Three strictly correlated electrons in a dot of 9 squares

In the continuous plane, the density ρ is constant on unit squares, listed with their lowest corners: A (0,0) 0.1, B (1,0) 0.2, C (0,1) 0.2, D (1,1) 0.8, E (2,1) 0.3, F (1,2) 0.3, G (2,2) 0.8, H (1,3) 0.1, J (2,3) 0.2. Pairs at distance d repel with w = 1/d. V is the least mean repulsion of any plan, a joint distribution of the 3 positions with density ρ.

Bounds on V are rounded outwards (lower ones down, upper ones up). Gaps come from the printed numbers.

With ∫rρ = (5.5, 5.9) and ∫r²ρ = 25.400, the mean d² of a pair is at most (25.400 − 65.06/3) ≈ 3.713, which would need a fixed centre of mass. As w is falling and convex in d², V ≥ 1.556.

A plan on cell centres becomes a continuous one, with the same distances, when all particles slide together across their cells. This one gives V ≤ 2.120:
probability | cells | d² | repulsion, rounded
0.1 | ADG | 2, 8, 2 | 0.707 + 0.354 + 0.707 = 1.768
0.1 | BDG | 1, 5, 2 | 1.000 + 0.447 + 0.707 = 2.154
0.1 | BFG | 4, 5, 1 | 0.500 + 0.447 + 1.000 = 1.947
0.1 | CDG | 1, 5, 2 | 1.000 + 0.447 + 0.707 = 2.154
0.1 | CEG | 4, 5, 1 | 0.500 + 0.447 + 1.000 = 1.947
0.2 | DEJ | 1, 5, 4 | 1.000 + 0.447 + 0.500 = 1.947
0.2 | DFG | 1, 2, 1 | 1.000 + 0.707 + 1.000 = 2.707
0.1 | DGH | 2, 4, 2 | 0.707 + 0.500 + 0.707 = 1.914

For a lower bound, take any plan and round each coordinate up or down at random, independently and without bias, to a mesh of spacing h. That adds a variance of h²/6 on average, so if w″ ≤ κ the repulsion rises by at most κh²/6 for each pair and axis, or κh² in all. Lowering 1/d to (3c² − d²)/(2c³) for d < c makes κ = 2/c³. Whatever the plan, each cell's weight goes equally to its corners, giving node occupations m. So for any potential u on the nodes, the rounded plan costs at least the mesh bound, Σmu + min(repulsion − Σu), minimized over all their configurations. For h = 1 and c = 1.9, with an optimal u rounded:
y = 0, x = 0, 1, 2: m = 0.025, 0.075, 0.05; u = 0, 0.18, 0.25
y = 1, x = 0, 1, 2, 3: m = 0.075, 0.325, 0.325, 0.075; u = 0.187, 0.478, 0.577, 0.393
y = 2, x = 0, 1, 2, 3: m = 0.05, 0.325, 0.55, 0.275; u = 0.293, 0.621, 0.776, 0.536
y = 3, x = 1, 2, 3: m = 0.1, 0.35, 0.25; u = 0.436, 0.579, 0.394
y = 4, x = 1, 2, 3: m = 0.025, 0.075, 0.05; u = 0.175, 0.252, 0.17
Rounded down, Σmu is 1.5795 and the minimum is −0.0558, with particles at (1, 1), (2, 2) and (3, 4).

Finer meshes, with upper bounds from sliding plans across cells of side h (the best of which stands for V in gap/V), give
h | nodes | c | mesh bound | κh², rounded up | V ≥ | V ≤ | gap/V | time
1 | 17 | 1.9 | 1.523 | 0.292 | 1.231 | 2.120 | 49% | 0.02 s
1/2 | 51 | 1.6 | 1.688 | 0.123 | 1.565 | 1.852 | 16% | 0.04 s
1/3 | 103 | 1.5 | 1.730 | 0.066 | 1.664 | 1.816 | 8.4% | 0.2 s
1/4 | 173 | 1.5 | 1.737 | 0.038 | 1.699 | 1.807 | 6.0% | 0.5 s
1/6 | 367 | 1.4 | 1.764 | 0.021 | 1.743 | 1.800 | 3.2% | 7 s

Averages over the finest plan (uncertified):
one electron in | the others' centre | nearest neighbour
A, around (0.5, 0.5) | (2.2, 2.3) | 1.8
B, around (1.5, 0.5) | (2.1, 2.3) | 1.6
C, around (0.5, 1.5) | (2.2, 2.1) | 1.6
D, around (1.5, 1.5) | (2.0, 2.2) | 1.4
E, around (2.5, 1.5) | (1.6, 2.2) | 1.4
F, around (1.5, 2.5) | (2.2, 1.7) | 1.4
G, around (2.5, 2.5) | (1.5, 1.7) | 1.4
H, around (1.5, 3.5) | (2.0, 1.8) | 1.8
J, around (2.5, 3.5) | (1.7, 1.6) | 1.6